Free energy of the spin-½ Ising ferromagnet in a tilted field on the checkerboard lattice at T = 2

The infinite checkerboard lattice has sites A and B in each cell (x,y). The bonds are A–A(1,0), A–B, A–B(1,0), A–B(0,−1), A–B(1,−1), B–B(0,1) and their translates, where a bare letter means cell 0. Each site has Pauli matrices X, Y, Z, and H is the sum of −ZᵢZⱼ over bonds and −Xᵢ − Zᵢ over sites. Bound f = −T ln tr e^(−H/T) per site.

Bounds are rounded outwards (lower ones down, upper ones up). Gaps and their scale Δ come from the printed numbers, and Δ is rounded up.

Cover the lattice with copies of a tile of N sites. The product of their Gibbs states gives Nf ≤ −T ln tr e^(−H_tile/T) + ⟨cut bonds⟩ (Gibbs–Bogoliubov). For a lower bound, put bonds related by H's symmetries in one class, and divide each coupling in the tile by the share of its class that the tiles keep. H is then the mean of that tiling's symmetric images, and as f is concave in H, Nf is at least the scaled tile's free energy.

The tile 1 = A, 2 = B has these levels.
on ↑↑, ↑↓, ↓↑, ↓↓, [−3, −1, −1, 0; −1, 1, 0, −1; −1, 0, 1, −1; 0, −1, −1, 1] gives −3.494, −0.110, 1, 2.604
With them unrounded, the trace is e^(1.746980) + e^(0.05496) + e^(−1/2) + e^(−1.30194) ≈ 7.67228, and the cut bonds add −1.63077, so f ≤ −2.8529. It lacks a class of bond, and so gives no lower bound.

The tile 1 = B(0,−1), 2 = A(−1,0), 3 = A, 4 = B, repeated by (2,0) and (1,1), has these levels.
−10.500, −3.391, −2.494 (×3), −2.473, 0.890 (×3), 1.196, 2 (×2), 3.604 (×3), 5.168
With them unrounded, the trace is e^(5.25) + e^(1.70) + 3e^(1.25) + e^(1.24) + 3e^(−0.45) + … ≈ 213.68, and the cut bonds add −4.5447, so f ≤ −3.8184. Scaling 1–2, 1–3, 2–3, 1–4, 2–4, 3–4 by 2 makes the trace e^(8.14301) + e^(4.202) + e^(1.38) + 3e^(1.17) + e^(−0.60) + … ≈ 3522.3, so f ≥ −4.0835.

These are the bounds from the most compact tiles found, with times that leave out that search.
N | bonds kept | f ≥ | f ≤ | time
2 | 1 of 6 | – | −2.8529 | <0.01 s
4 | 6 of 12 | −4.0835 | −3.8184 | <0.01 s
8 | 14 of 24 | −4.0757 | −3.9675 | 0.07 s
10 | 18 of 30 | −4.0852 | −3.9449 | 2 s

Now order the sites by y, then x, then letter. Give each a shield, a few earlier sites, and let h be its bonds to earlier sites plus its field. By strong subadditivity, f is at least the mean over sites of ⟨h⟩ − T[S(site and shield) − S(shield)]. Each term alone is at least −T ln λmax(R), where R is e^(−h/T) traced over the site.
A has the earlier neighbours A(−1,0), B(1,−1), B(0,−1), and R has eigenvalues 2.255 (×3), 3.386 (×4), 7.985. Its shield then grows by B(2,−1).
B has the earlier neighbours A, A(−1,0), B(0,−1), and R has eigenvalues 2.255 (×3), 3.386 (×4), 7.985. Its shield then grows by B(−1,0).
So −ln(7.985 × 7.985) gives f ≥ −4.16. The Markov entropy decomposition instead minimizes that mean over density matrices that agree wherever their images under H's symmetries overlap, with shields grown to k sites. Its gap to the best tiling's f ≤ −3.9675 is given relative to Δ = 2.69, the most that the best lower bound lets f lie below −T ln 2.
k | unknown averages | f ≥ | gap/Δ | time
3 | 121 | −4.0734 | 3.9% | 0.1 s
4 | 769 | −4.0734 | 3.9% | 4 s

These are some uncertified averages in the density matrices that attain those bounds, with a dash where none of them holds the sites.
average | k = 3 | k = 4
⟨ZZ⟩ on A, A(1,0) | 0.976 | 0.976
⟨ZZ⟩ on A, B | 0.976 | 0.976
⟨X⟩ on A | 0.143 | 0.143
⟨Z⟩ on A | 0.988 | 0.988
⟨ZZ⟩ on A, B(2,−1) | 0.977 | 0.976
⟨ZZ⟩ on A(−1,0), B(2,−1) | – | 0.977
⟨ZZ⟩ on B(1,−1), B(0,−1) | 0.978 | 0.976
⟨ZZ⟩ on B(0,−1), B(2,−1) | – | 0.977
⟨ZZ⟩ on B(0,−1), B(−1,0) | – | 0.977

For comparison, the high-temperature series −T ln 2 − (5/2)T⁻¹ − 5T⁻² − (185/12)T⁻³ is no bound. It is set beside the bounds on f here.
T | k = 3 ≥ | tiles ≤ | series
8 | −6.053 | −5.882 | −5.966
4 | −4.231 | −3.856 | −3.951
2 | −4.074 | −3.967 | −5.813
1 | −4.072 | −4.044 | −23.610
1/2 | −4.072 | −4.045 | −148.680